Bounding an observable with 2-RDM conditions: one C–C π bond and two C–H σ bonds of acrylonitrile with its C2–C3 bond stretched to 1.95 Å

Acrylonitrile (C₃H₃N, SMILES C=CC#N, with its heavy atoms numbered from the left), with its C2–C3 bond stretched from 1.41 to 1.95 Å. Bond lengths in Å: C1–C2 1.33; C1–H6, C2–H7 1.08. We keep 6 electrons in 6 delocalized RHF/6-31G orbitals, named by their main parts, and freeze the other 22. Filled in the mean field: 1 = σ(C2–H7) + σ(C1–H6), 2 = σ(C2–H7) − σ(C1–H6), 3 = π(C1–C2). Empty: 4 = π*(C1–C2), 5 = σ*(C1–H6) + σ*(C2–H7), 6 = σ*(C1–H6) − σ*(C2–H7).

H = Σ h_pq E_pq + ½ Σ (pq|rs)(E_pq E_rs − δ_qr E_ps), where E_pq = a_p†a_q + b_p†b_q, and a and b annihilate up and down electrons. Our bounds are for this finite model, defined by these rounded integrals, with h_pq = h_qp, (pq|rs) = (qp|rs) = (rs|pq) and all others zero. Repulsion integrals under 8 were replaced by their mean field. All energies are in millihartree.
h11 = −2715, h22 = −2652, h33 = −2357, h44 = −2155, h55 = −1783, h66 = −1694, h12 = −8, h15 = −190, h16 = 52, h25 = 48, h26 = 196, h34 = 28, h56 = 11
(11|11) = 545, (11|22) = 397, (11|33) = 383, (11|44) = 399, (11|55) = 450, (11|66) = 435, (22|22) = 548, (22|33) = 370, (22|44) = 406, (22|55) = 423, (22|66) = 468, (33|33) = 453, (33|44) = 465, (33|55) = 361, (33|66) = 369, (44|44) = 501, (44|55) = 382, (44|66) = 398, (55|55) = 436, (55|66) = 440, (66|66) = 461
(12|12) = 149, (13|13) = 22, (14|14) = 24, (15|15) = 88, (16|16) = 70, (23|23) = 19, (24|24) = 33, (25|25) = 68, (26|26) = 92, (34|34) = 142, (35|35) = 12, (36|36) = 12, (45|45) = 16, (46|46) = 21, (56|56) = 203
(11|12) = 109, (11|15) = 15, (11|16) = −11, (11|25) = −12, (11|26) = −25, (11|34) = −72, (11|56) = −118, (22|12) = −101, (22|15) = 15, (22|25) = 10, (22|26) = −17, (22|34) = 61, (22|56) = 112, (33|15) = 73, (33|16) = −20, (33|25) = −17, (33|26) = −71, (33|34) = −11, (44|15) = 83, (44|16) = −19, (44|25) = −23, (44|26) = −86, (44|56) = 8, (55|12) = 23, (55|34) = −16, (55|56) = −28, (66|12) = −19, (66|26) = −10, (66|34) = 12, (66|56) = 25
(12|25) = −13, (12|34) = −96, (12|56) = −163, (13|14) = −15, (13|24) = −22, (13|35) = 14, (13|46) = 17, (14|23) = −17, (14|36) = 14, (14|45) = 16, (15|16) = −45, (15|26) = −70, (15|34) = −14, (15|56) = 10, (16|25) = −58, (16|34) = 42, (16|56) = −10, (23|24) = 11, (23|36) = −13, (23|45) = −14, (24|35) = −16, (24|46) = −23, (25|26) = 44, (25|34) = −30, (25|56) = 29, (26|34) = −13, (34|56) = 109, (35|46) = 15, (36|45) = 14

We want two-sided bounds on A = S1·S2, the spin correlation of orbitals 1 and 2, in the lowest singlet. Which conditions matter for it? The variational 2-RDM (two-electron reduced density matrix) lower bound, or bootstrap, is a semidefinite program. Its unknowns are the one- and two-body moments (expectation values), and it minimizes ⟨H⟩ under conditions that the true state meets. The moments that it finds, the minimizer, need not be those of any state. They can be taken real, and averaged over spin rotations and the changes of orbitals' signs that leave H unchanged. We start with the sum rules ⟨N⟩ = 6, ⟨E_pq N⟩ = 6⟨E_pq⟩ and ⟨S²⟩ = 0, and with ⟨O†O⟩ ≥ 0 for every O that removes two electrons (the P condition), adds two (Q) or moves one (G). To bound A, we minimize ⟨A⟩ or ⟨−A⟩ instead, with the ceiling ⟨H⟩ ≤ −9745.98, which is just above the energy of multireference CISD (up to two electrons moved from 222000 or 220200). We build several such CI states with the help of the exact eigenvector, and pick one with a small error. At each step we try further conditions, going on to larger ones, up to a limit, if none gains much. We shortlist them by their results, and from that list keep the cheapest that narrows the range at least two thirds as much as the best. Tables also give the gain in the energy bound.

For orbital 1, say, α1 = a1†a1, β1 = b1†b1, α1′ = 1 − α1, n1 = E11, m1 = 2 − n1, S1 is its spin, and z1, s1 and d1 project on zero, single and double occupation. A configuration lists the number of electrons in each orbital. We compare with a trial state, here the lowest singlet eigenvector, at −9746.294. Its main configurations, with their weights rounded down, are 222000 93.8%, 220200 4.1%, 112011 0.47%, 022020 0.23%, 202002 0.20%, 121101 0.18%. Numbers are computed in floating point unless they are called proved. Proved bounds are rounded outwards. Unproved energies and gains can be off by 1 in their last digit, as we round them so that they add up. Working uses the printed numbers, an expectation value given without working uses the unrounded moments, and a 0 may be a small number rounded.

The trial state has ⟨A⟩ = −0.00369. Adding λA to H, made Hermitian, would change its energy by λ⟨A⟩ − ½χλ² to second order, with χ = 0.00254 per hartree. So actual states with a small extra energy g can shift ⟨A⟩ by about √(2χg). P, Q and G bound the energy by −9751.419, which is g = 5.439 below the ceiling, and that suggests a range of ±0.00526. Diagonalizing H + λA for all λ shows that actual singlet states within that g shift it by −0.00711 and +0.00348 at most.

Step 1. The range is −0.01512 to 0.00443, a width of 0.01955. We always look at the end that is further from the trial state's value. Here that is the lower end, the minimizer of ⟨A⟩. We show a few of the moments, rounded, in units of 10⁻⁴. We mostly pick ones that differ a lot from the trial state's, or that A or a test below depends on.
moment | meaning | trial state | minimizer
m1m3 | holes in orbital 1 times holes in π(C1–C2) | 36 | 196
m3n4 | holes in π(C1–C2) times electrons in π*(C1–C2) | 1732 | 1935
m3n5 | holes in π(C1–C2) times electrons in orbital 5 | 37 | 223
S1·S2 | spin correlation of orbital 1 and orbital 2 | −37 | −151
S5·S6 | spin correlation of orbital 5 and orbital 6 | −54 | −137
E51E62 | electrons from orbital 1 to orbital 5 and from orbital 2 to orbital 6 | 856 | 1551
E61E52 | electrons from orbital 1 to orbital 6 and from orbital 2 to orbital 5 | 549 | 1209
Against the trial state, the minimizer changes the terms of H that move no electrons by +31.61. Among the others, it saves most on moving two electrons from orbitals 1 and 2 to orbitals 5 and 6 (−17.38).
With K = n4 + n5 + n6 electrons excited, ⟨K(K − 1)⟩/⟨K⟩ would be 1 for double excitations alone. It is 1.05 in the trial state and 1.53 in the minimizer, whose excitations come in larger bunches.

In the first two steps we search separately for broken equations ⟨[H, E_pq]⟩ = 0, and may reserve a numbered test for one of them, even if other kinds of test promise more. To find the other numbered tests, we scan thousands of simple inequalities at the minimizer, and pick a few that it breaks, favouring short ones with a large estimated gain.

(1) An eigenstate's energy doesn't change to first order when orbital 2 is rotated into orbital 1, so ⟨[H, E12]⟩ = 0. We write out the commutator's largest terms, with the moments as plain numbers, and add the others last.
⟨[H, E12]⟩ = ⟨−89 E51E62 − 89 E61E52 + 128 E51E61 − 128 E52E62 − 420 S1·S2 − 230 E12E65 − 230 E21E65 + …⟩ = −89(0.1551) − 89(0.1209) + 128(0.0518) − 128(−0.0517) − 420(−0.0151) − 230(0.0257) − 230(0.0211) + 7.16 ≈ −8.58, which is impossible.

(2) An odd number of electrons in π(C1–C2), π*(C1–C2) and orbital 5 leaves a net spin. With Y = m3 − n4 − n5 + 1 and T = S3 + S4 + S5, Y + 2Tz is odd, so its square is at least 1, and averaging over rotations gives 3Y² + 4T² ≥ 3.
⟨Y²⟩ = ⟨1 + 3 m3 − n4 − n5 + 2 z3 + 2 d4 + 2 d5 − 2 m3n4 − 2 m3n5 + 2 n4n5⟩ = 10000 + 3(974) − 991 − 321 + 2(483) + 2(475) + 2(54) − 2(1935) − 2(223) + 2(163) = 9644
⟨T²⟩ = ⟨¾ s3 + ¾ s4 + ¾ s5 + 2 S3·S4 + 2 S3·S5 + 2 S4·S5⟩ = ¾(9) + ¾(41) + ¾(214) + 2(−8) + 2(−17) + 2(−15) = 118
⟨3Y² + 4T² − 3⟩ = 3(9644) + 4(118) − 30000 = −596, which is impossible. The trial state gives 73.

Erdahl's T2 condition is ⟨O†O + OO†⟩ ≥ 0 for any sum O of products of a creator followed by two annihilators. The three-body terms cancel.
(3) This tests the amplitude for moving two electrons from orbital 1 and π*(C1–C2) to π(C1–C2) and orbital 6 with the T2 operators u = a1†a3a4, v = b1†b3a4 and w = b6†a4b4, writing (u,v) for ⟨u†v + vu†⟩.
(u,u) = ⟨α1′α3α4 + α1α3′α4′⟩ = ⟨½ m3 − ¼ m1m3 + ¼ m1n4 − ¼ m3n4 − ⅓ S1·S3 − ⅓ S1·S4 + ⅓ S3·S4⟩ = ½(974) − ¼(196) + ¼(146) − ¼(1935) − ⅓(1) − ⅓(12) + ⅓(−8) = −16.25, which is already impossible
(v,v) = ⟨β1′β3α4 + β1β3′α4′⟩ = ⟨½ m3 − ¼ m1m3 + ¼ m1n4 − ¼ m3n4 − ⅓ S1·S3 + ⅓ S1·S4 − ⅓ S3·S4⟩ = ½(974) − ¼(196) + ¼(146) − ¼(1935) − ⅓(1) + ⅓(12) − ⅓(−8) ≈ −2.9, which is already impossible
(w,w) = ⟨α4β4β6′ + α4′β4′β6⟩ = ⟨½ n6 + d4 − ½ n4n6⟩ = ½(284) + 475 − ½(149) = 542.5
(u,v) = ⟨a1†b3†b1a3⟩ = ⟨−⅔ S1·S3⟩ = −⅔(1) ≈ −0.7
(u,w) = ⟨−a3†b6†b4a1⟩ = ⟨−⅓ E31E64 − ⅙ E61E34⟩ = −⅓(−422) − ⅙(250) = 99
(v,w) = ⟨−b3†b6†b4b1⟩ = ⟨−⅙ E31E64 + ⅙ E61E34⟩ = −⅙(−422) + ⅙(250) = 112
For O = 3u + 2v − w, (O,O) = 9(−16.25) + 4(−2.9) + 542.5 + 12(−0.7) − 6(99) − 4(112) ≈ −666, which is impossible. The trial state gives 226.

T1 is like T2, but for products of three annihilators. Braces limit O to some orbitals. Doublet or quartet limits O to that spin. We can ask that a few orbitals have a positive reduced density matrix, with only the electron numbers and spins that the other orbitals can complete. Its higher moments are new unknowns, shared with any other condition on those orbitals. The Brillouin conditions are ⟨[H, E_pq]⟩ = 0, which holds in any eigenstate.
A condition's cost is its number of Lagrange multipliers: one for an equation or inequality, and r(r + 1)/2 for each spin block with r rows, which makes 2034 for P, Q and G.
To search for good orbitals for a type of condition, we estimate the gains of many choices for the end that we look at, solve with up to three of the most promising, and list the best for that end. Other candidates may just take the orbitals of a numbered test. In all we solve with 14 conditions, and list 10.
condition | cost | energy gain | least ⟨A⟩ | greatest ⟨A⟩ | width
(1) alone | 1 | 0.000 | −0.01400 | 0.00422 | 0.01822
(2) alone | 1 | 0.002 | −0.01450 | 0.00443 | 0.01893
(3) alone | 1 | 0.144 | −0.01397 | 0.00443 | 0.01840
(3) with any coefficients | 6 | 0.159 | −0.01393 | 0.00442 | 0.01835
Brillouin conditions | 15 | 0.000 | −0.01395 | 0.00421 | 0.01816
density matrix of {3,4,5} | 105 | 0.148 | −0.01448 | 0.00420 | 0.01868
quartet T1 | 210 | 0.550 | −0.01389 | 0.00324 | 0.01713
T1 on {1,2,5,6} | 220 | 0.562 | −0.01190 | 0.00223 | 0.01413
quartet T2 on {1,2,5,6} | 300 | 0.392 | −0.01276 | 0.00354 | 0.01630
density matrices of {1,2,5}, {1,3,4} and {2,5,6} | 315 | 0.407 | −0.01397 | 0.00175 | 0.01572
The Brillouin conditions close 0% of the energy gap, and 7% of the range. We keep T1 on {1,2,5,6}.

Step 2. We look at the lower end, the minimizer of ⟨A⟩.
moment | meaning | trial state | minimizer
z3 | π(C1–C2) empty | 423 | 472
S1·S2 | spin correlation of orbital 1 and orbital 2 | −37 | −119
S3·S4 | spin correlation of π(C1–C2) and π*(C1–C2) | −9 | −12
S5·S6 | spin correlation of orbital 5 and orbital 6 | −54 | −119
E51E62 | electrons from orbital 1 to orbital 5 and from orbital 2 to orbital 6 | 856 | 1361
⟨K(K − 1)⟩/⟨K⟩ is 1.48, against 1.05 in the trial state.

(4) The spin of π(C1–C2) can't pair fully with orbital 2 and π*(C1–C2) at once. They have spin j ≤ 1, and its product with a spin ½ is at least −(j + 1)/2. So S3·(S2 + S4) ≥ −s3.
⟨s3 + S2·S3 + S3·S4⟩ = 12 + (−9) + (−12) = −9, which is impossible. The trial state gives 18.

(5) This tests the amplitude for moving two electrons from orbital 2 and π*(C1–C2) to π(C1–C2) and orbital 5 with the T2 operators u = b3†a3a4, v = b1†a3a6 and w = b2†a3a5.
(u,u) = ⟨α3β3′α4 + α3′β3α4′⟩ = ⟨½ m3 − z3 + ⅔ S3·S4⟩ = −2, which is already impossible
(v,v) = ⟨β1′α3α6 + β1α3′α6′⟩ = ⟨½ m3 − ¼ m1m3 + ¼ m1n6 − ¼ m3n6 + ⅓ S1·S3 + ⅓ S1·S6 + ⅓ S3·S6⟩ = 466
(w,w) = ⟨β2′α3α5 + β2α3′α5′⟩ = ⟨½ m3 − ¼ m2m3 + ¼ m2n5 − ¼ m3n5 + ⅓ S2·S3 + ⅓ S2·S5 + ⅓ S3·S5⟩ = 461
(u,v) = ⟨−a6†b3†b1a4⟩ = ⟨−⅓ E31E64 − ⅙ E61E34⟩ = 88
(u,w) = ⟨−a5†b3†b2a4⟩ = ⟨−⅓ E32E54 − ⅙ E52E34⟩ = −111
(v,w) = ⟨−a6†b2†b1a5⟩ = ⟨−⅓ E21E65 − ⅙ E61E25⟩ = −57
For O = 6u − v + w, (O,O) = 36(−2) + 466 + 461 − 12(88) + 12(−111) − 2(−57) = −1419, which is impossible. The trial state gives 239.

Three sets in braces give the orbitals for each of O's three factors. The stability condition is ⟨[O†, [H, O]]⟩ ≥ 0 for every combination O of the E_pq, which keeps N and S and so can't lower the energy.
We solve with 17 conditions, and list 9.
condition | cost | energy gain | least ⟨A⟩ | greatest ⟨A⟩ | width
(5) alone | 1 | 0.389 | −0.01122 | 0.00223 | 0.01345
Brillouin conditions | 15 | 0.000 | −0.01107 | 0.00201 | 0.01308
(4) for every choice of orbitals | 60 | 0.011 | −0.01188 | 0.00220 | 0.01408
density matrix of {1,2,4} | 105 | 0.063 | −0.01175 | 0.00121 | 0.01296
T2 on {1,2,3}†{3}{4,5,6} | 216 | 0.434 | −0.01118 | 0.00223 | 0.01341
T1 on {1,3,4,6} | 220 | 0.386 | −0.01129 | 0.00223 | 0.01352
quartet T2 on {2,3}†{1,3,4,5,6}{2,3,4,5,6} | 465 | 1.197 | −0.01025 | 0.00176 | 0.01201
doublet T2 on {1,2,5,6}†{1,2}{3,4} | 528 | 1.184 | −0.00945 | 0.00152 | 0.01097
stability condition | 666 | 0.000 | −0.01190 | 0.00223 | 0.01413
We keep quartet T2 on {2,3}†{1,3,4,5,6}{2,3,4,5,6}.

Step 3. We look at the lower end, the minimizer of ⟨A⟩.
moment | meaning | trial state | minimizer
m1 | holes in orbital 1 | 172 | 280
z1 | orbital 1 empty | 50 | 64
S1·S2 | spin correlation of orbital 1 and orbital 2 | −37 | −102
E41E63 | electrons from orbital 1 to π*(C1–C2) and from π(C1–C2) to orbital 6 | −181 | −516
E51E62 | electrons from orbital 1 to orbital 5 and from orbital 2 to orbital 6 | 856 | 1288
⟨K(K − 1)⟩/⟨K⟩ is 1.33, against 1.05 in the trial state.

(6) An odd number of electrons in π(C1–C2) leaves a net spin. With Y = m3 − 1 and T = 2 S1 + 2 S2 + S3, Y + 2Tz is odd, so 3Y² + 4T² ≥ 3.
⟨Y²⟩ = ⟨1 − m3 + 2 z3⟩ = 10000 − 945 + 2(439) = 9933
⟨T²⟩ = ⟨3 s1 + 3 s2 + ¾ s3 + 8 S1·S2 + 4 S1·S3 + 4 S2·S3⟩ = 3(153) + 3(146) + ¾(66) + 8(−102) + 4(−13) + 4(−14) = 22.5
⟨3Y² + 4T² − 3⟩ = 3(9933) + 4(22.5) − 30000 = −111, which is impossible. The trial state gives 92.

(7) This tests the spins and occupations of orbitals 1, 2 and 3 with the T2 operators u = b1†a1a3, v = b2†a2a3 and w = b4†a3a4.
(u,u) = ⟨α1β1′α3 + α1′β1α3′⟩ = ⟨½ m1 − z1 + ⅔ S1·S3⟩ = ½(280) − 64 + ⅔(−13) ≈ 67
(v,v) = ⟨α2β2′α3 + α2′β2α3′⟩ = ⟨½ m2 − z2 + ⅔ S2·S3⟩ = ½(269) − 62 + ⅔(−14) ≈ 63
(w,w) = ⟨α3α4β4′ + α3′α4′β4⟩ = ⟨½ n4 − d4 + ⅔ S3·S4⟩ = ½(985) − 473 + ⅔(−20) ≈ 6.2
(u,v) = ⟨−a1†b2†b1a2⟩ = ⟨⅔ S1·S2⟩ = ⅔(−102) = −68
(u,w) = ⟨a1†b4†b1a4⟩ = ⟨−⅔ S1·S4⟩ = −⅔(9) = −6
(v,w) = ⟨a2†b4†b2a4⟩ = ⟨−⅔ S2·S4⟩ = −⅔(8) ≈ −5.3
For O = 2u + 2v + w, (O,O) = 4(67) + 4(63) + 6.2 + 8(−68) + 4(−6) + 4(−5.3) = −63, which is impossible. The trial state gives 15.9.

T2′ extends T2 by letting each of its two squares add its own single annihilators, on any of the same orbitals, to O. A triangle inequality says that the probabilities of an occupation pattern on three spin orbitals and of its opposite have a nonnegative sum.
We solve with 17 conditions, and list 10.
condition | cost | energy gain | least ⟨A⟩ | greatest ⟨A⟩ | width
(6) alone | 1 | 0.000 | −0.01018 | 0.00176 | 0.01194
(7) alone | 1 | 0.023 | −0.01011 | 0.00176 | 0.01187
(7) with any coefficients | 6 | 0.024 | −0.01009 | 0.00170 | 0.01179
Brillouin conditions | 15 | 0.001 | −0.00963 | 0.00159 | 0.01122
density matrix of {1,2,3} | 105 | 0.049 | −0.01011 | 0.00097 | 0.01108
T1 on {1,3,4,6} | 220 | 0.249 | −0.00998 | 0.00176 | 0.01174
all triangle inequalities | 440 | 0.000 | −0.01025 | 0.00176 | 0.01201
T2′ on {1,2,4} | 606 | 0.050 | −0.01014 | 0.00097 | 0.01111
density matrix of {1,3,4,6} | 860 | 0.825 | −0.00935 | 0.00154 | 0.01089
T1 on {4,5,6}{1,2,3,4}{1,2,3,4} | 1110 | 2.145 | −0.00728 | 0.00053 | 0.00781
We keep T1 on {4,5,6}{1,2,3,4}{1,2,3,4}.

Step 4. We look at the upper end, the minimizer of ⟨−A⟩.
moment | meaning | trial state | minimizer
m1m2 | holes in orbital 1 times holes in orbital 2 | 53 | 199
m1n5 | holes in orbital 1 times electrons in orbital 5 | 178 | 237
S1·S2 | spin correlation of orbital 1 and orbital 2 | −37 | 5
E53E54 | electrons from π(C1–C2) to orbital 5 and from π*(C1–C2) to orbital 5 | −1 | −34
E61E43 | electrons from orbital 1 to orbital 6 and from π(C1–C2) to π*(C1–C2) | −633 | −804
⟨K(K − 1)⟩/⟨K⟩ is 1.33, against 1.05 in the trial state.

(8) This tests the amplitude for moving a pair from orbital 5 to orbital 6 with the T1 operators u = a1a3b4, v = a1a5b5 and w = a1a6b6.
(u,u) = ⟨α1α3β4 + α1′α3′β4′⟩ = ⟨½ n4 + ¼ m1m3 − ¼ m1n4 − ¼ m3n4 + ⅓ S1·S3 − ⅓ S1·S4 − ⅓ S3·S4⟩ = ½(941) + ¼(46) − ¼(102) − ¼(1776) + ⅓(−25) − ⅓(2) − ⅓(−11) ≈ 7.2
(v,v) = ⟨α1α5β5 + α1′α5′β5′⟩ = ⟨½ m1 + d5 − ½ m1n5⟩ = ½(172) + 60 − ½(237) = 27.5
(w,w) = ⟨α1α6β6 + α1′α6′β6′⟩ = ⟨½ m1 + d6 − ½ m1n6⟩ = ½(172) + 47 − ½(202) = 32
(u,v) = ⟨a5†b5†b4a3⟩ = ⟨½ E53E54⟩ = ½(−34) = −17
(u,w) = ⟨a6†b6†b4a3⟩ = ⟨½ E63E64⟩ = ½(25) = 12.5
(v,w) = ⟨a6†b6†b5a5⟩ = ⟨½ E65²⟩ = ½(47) = 23.5
For O = u + v − w, (O,O) = 7.2 + 27.5 + 32 + 2(−17) − 2(12.5) − 2(23.5) ≈ −39, which is impossible. The trial state gives 26.4.

(9) This tests the amplitude for moving a pair from orbital 1 to orbital 2 with the T2 operators u = b1†a1a3, v = b1†a2a3 and w = b2†a1a3.
(u,u) = ⟨α1β1′α3 + α1′β1α3′⟩ = ⟨½ m1 − z1 + ⅔ S1·S3⟩ = ½(172) − 61 + ⅔(−25) ≈ 8.3
(v,v) = ⟨β1′α2α3 + β1α2′α3′⟩ = ⟨½ m1 − ¼ m1m2 − ¼ m1m3 + ¼ m2m3 + ⅓ S1·S2 + ⅓ S1·S3 + ⅓ S2·S3⟩ = ½(172) − ¼(199) − ¼(46) + ¼(53) + ⅓(5) + ⅓(−25) + ⅓(−24) ≈ 23.3
(w,w) = ⟨α1β2′α3 + α1′β2α3′⟩ = ⟨½ m2 − ¼ m1m2 + ¼ m1m3 − ¼ m2m3 + ⅓ S1·S2 + ⅓ S1·S3 + ⅓ S2·S3⟩ = ½(185) − ¼(199) + ¼(46) − ¼(53) + ⅓(5) + ⅓(−25) + ⅓(−24) ≈ 26.3
(u,v) = ⟨a2†a1β1′ − a2†a1α3′⟩ = ⟨½ E21m1 − ⅙ E21m3 − ⅙ E23E31⟩ = ½(−14) − ⅙(−6) − ⅙(−1) ≈ −5.8
(u,w) = ⟨−b2†b1 + b2†b1α1′ + b2†b1α3′⟩ = ⟨−½ E21 + ½ E21m1 + ⅓ E21m3 − ⅙ E23E31⟩ = −½(2) + ½(−14) + ⅓(−6) − ⅙(−1) ≈ −9.8
(v,w) = ⟨−a2†b2†b1a1⟩ = ⟨−½ E21²⟩ = −½(40) = −20
For O = u + v + w, (O,O) = 8.3 + 23.3 + 26.3 + 2(−5.8) + 2(−9.8) + 2(−20) = −13.3, which is impossible. The trial state gives 10.4.

We solve with 15 conditions, and list 10.
condition | cost | energy gain | least ⟨A⟩ | greatest ⟨A⟩ | width
(8) alone | 1 | 0.000 | −0.00728 | 0.00053 | 0.00781
(9) alone | 1 | 0.000 | −0.00728 | 0.00048 | 0.00776
(8) with any coefficients | 6 | 0.001 | −0.00728 | 0.00053 | 0.00781
Brillouin conditions | 15 | 0.009 | −0.00679 | 0.00045 | 0.00724
quartet T2 on {1,2,3,4} | 300 | 0.000 | −0.00726 | 0.00026 | 0.00752
density matrices of {1,2,3}, {1,2,5} and {1,2,6} | 315 | 0.032 | −0.00727 | 0.00006 | 0.00733
T2 on {1,2,3} | 423 | 0.000 | −0.00728 | 0.00029 | 0.00757
T1 on {4,6}{1,3,6}{2,5,6} | 513 | 0.010 | −0.00725 | 0.00051 | 0.00776
stability condition | 666 | 0.000 | −0.00728 | 0.00053 | 0.00781
density matrix of {1,2,5,6} | 860 | 0.443 | −0.00675 | −0.00159 | 0.00516
We keep the density matrix of {1,2,5,6}.

Step 5. We look at the lower end, the minimizer of ⟨A⟩.
moment | meaning | trial state | minimizer
m2 | holes in orbital 2 | 180 | 229
S1·S2 | spin correlation of orbital 1 and orbital 2 | −37 | −67
S5·S6 | spin correlation of orbital 5 and orbital 6 | −54 | −79
E12E65 | electrons from orbital 2 to orbital 1 and from orbital 5 to orbital 6 | 133 | 184
E61E52 | electrons from orbital 1 to orbital 6 and from orbital 2 to orbital 5 | 549 | 774

We solve with 14 conditions, and list 10.
condition | cost | energy gain | least ⟨A⟩ | greatest ⟨A⟩ | width
Brillouin conditions | 15 | 0.001 | −0.00635 | −0.00183 | 0.00452
quartet T1 | 210 | 0.008 | −0.00673 | −0.00159 | 0.00514
all triangle inequalities | 440 | 0.000 | −0.00675 | −0.00159 | 0.00516
density matrix of {1,2,3,4} | 860 | 0.013 | −0.00666 | −0.00160 | 0.00506
T1 on {3,4}{1,2,3,5,6}{1,2,4,5,6} | 1411 | 0.330 | −0.00608 | −0.00191 | 0.00417
density matrices of {1,2,3,4} and {3,4,5,6} | 1720 | 0.022 | −0.00663 | −0.00162 | 0.00501
all of T1 | 2695 | 0.365 | −0.00602 | −0.00195 | 0.00407
T2′ on {1,2,3,4} | 2928 | 0.000 | −0.00672 | −0.00159 | 0.00513
quartet T2 | 4095 | 0.373 | −0.00604 | −0.00195 | 0.00409
T2 on {1,2,3,4,5,6}†{1,3,4}{2,4,5} | 6429 | 0.044 | −0.00656 | −0.00164 | 0.00492
We keep T1 on {3,4}{1,2,3,5,6}{1,2,4,5,6}.

For comparison, we add whole conditions to P, Q and G in place of ours.
condition | cost | energy gap | width | width with the Brillouin conditions too
all of T1 | 2695 | 0.580 | 0.00607 | 0.00565
all of T2′ | 30201 | 0.052 | 0.00296 | 0.00254

For the conditions that we kept, the Lagrange multipliers write A and −A as constants plus terms with nonnegative expectation values (sum-of-squares certificates, too long to print). Rounding them and the trial state, checking in exact arithmetic and rounding the result outwards proves −0.00609 ≤ ⟨A⟩ ≤ −0.00190.